Be³⁺ in a spherical cavity with a metal wall: local-energy bounds

In atomic units, H = −½∇² − 4/r + 16 − 0.125/(0.0625 − r²) acts in the 3D continuum region r < 0.25, with ψ = 0 at r = 0.25. The last two terms are the potentials of the charge that the nucleus and the electron induce on the grounded wall. Bound E, the second level with ℓ = 1, from both sides. Levels are counted within that sector.

Bounds are rounded outwards (lower ones down, upper ones up). Gaps come from the printed numbers.

Put r = 0.25x and write the radial function as r f(x). On 0 < x < 1,
  Hf = [−(8x − 8x³)f″ − (32 − 32x²)f′ − (16 − 14x − 16x² + 16x³)f]/(x − x³).
The boundary condition is f(1) = 0. Any such f with one simple node and a bounded local energy e = Hf/f is the second eigenfunction of H − e, with eigenvalue 0, so E lies between the extremes of e. The node is put at x = 3/5. For e to stay finite, f needs f′(0) = −½f(0) (the cusp), f″(1) = −(31/8)f′(1) and f″(3/5) = −(20/3)f′(3/5).

The simplest choice is f = 10962 − 5481x − 80829x² + 142003x³ − 78405x⁴ + 11750x⁵ = (1 − x)(3 − 5x)(3654 + 7917x − 11921x² + 2350x³). Then e = (2235828 + 1787402x − 658228x² − 190736x³ + 37600x⁴)/(3654 + 11571x − 4004x² − 9571x³ + 2350x⁴), which is least near x = 0.46 and greatest at x = 1, so 397 ≤ E ≤ 803.

Degree 6 allows:
  f = (1 − x)(3 − 5x)(54 + 117x − 3x² − 291x³ + 155x⁴) = 162 − 81x − 675x² − 264x³ + 2778x⁴ − 2695x⁵ + 775x⁶,
  f′ = −81 − 1350x − 792x² + 11112x³ − 13475x⁴ + 4650x⁵,
  f″ = −1350 − 1584x + 33336x² − 53900x³ + 23250x⁴,
  (x − x³)·Hf = 57564x + 47682x² − 685386x³ + 766736x⁴ + 376060x⁵ − 863858x⁶ + 258082x⁷ + 55520x⁸ − 12400x⁹,
  e = (19188 + 86250x + 4640x² − 69178x³ − 4656x⁴ + 2480x⁵)/(54 + 171x + 114x² − 294x³ − 136x⁴ + 155x⁵).
Expand both polynomials in x^j(1 − x)^(5 − j):
j | numerator | denominator | ratio
0 | 19188 | 54 | 355
1 | 182190 | 441 | 413
2 | 541520 | 1338 | 405
3 | 654122 | 1614 | 405
4 | 311848 | 572 | 545
5 | 38724 | 64 | 605
The denominators are positive, so f has no other zero and e is a weighted mean of the ratios. Rows 0 and 5, rounded outwards, prove 355 ≤ E ≤ 606.

The next level in the sector is Δ ≈ 468 higher. Polynomials that share a numerical solution's node, near x = 0.5743, are fitted to flatten e about its energy. Checked exactly, they give:
degree | lower | upper | gap/Δ | seconds
7 | 441 | 463 | 0.047 | 0.01
9 | 450.99 | 451.94 | 0.0020 | 0.02
11 | 451.492 | 451.517 | 5.3e-5 | 0.03
13 | 451.50458 | 451.50506 | 1.0e-6 | 0.04

At E ≈ 451.5 the eigenfunction's series begins 1 − 0.5x − 5.37x² + 2.12x³ + 10.3x⁴ − 3.41x⁵, and f/162 begins 1 − 0.5x − 4.17x² − 1.63x³ + 17.1x⁴ − 16.6x⁵. The printed f of degree 6 has ⟨r⟩ ≈ 0.1329, against 0.1344 for the eigenfunction (both uncertified). Its bounds are 0.54 Δ apart, while its mean energy is only 0.0015 Δ below E (from unrounded values). With the node held at 3/5, the fit of degree 13 gives only 402 ≤ E ≤ 525, a gap of 0.26 Δ.

Local-energy bounds on the lowest level at four values of ℓ:
ℓ | lower | upper
0 | 51.02 | 51.03
1 | 143.97 | 143.98
2 | 251.36 | 251.37
3 | 377.75 | 377.76
So E lies above the lowest levels of ℓ = 0, 1, 2 and 3.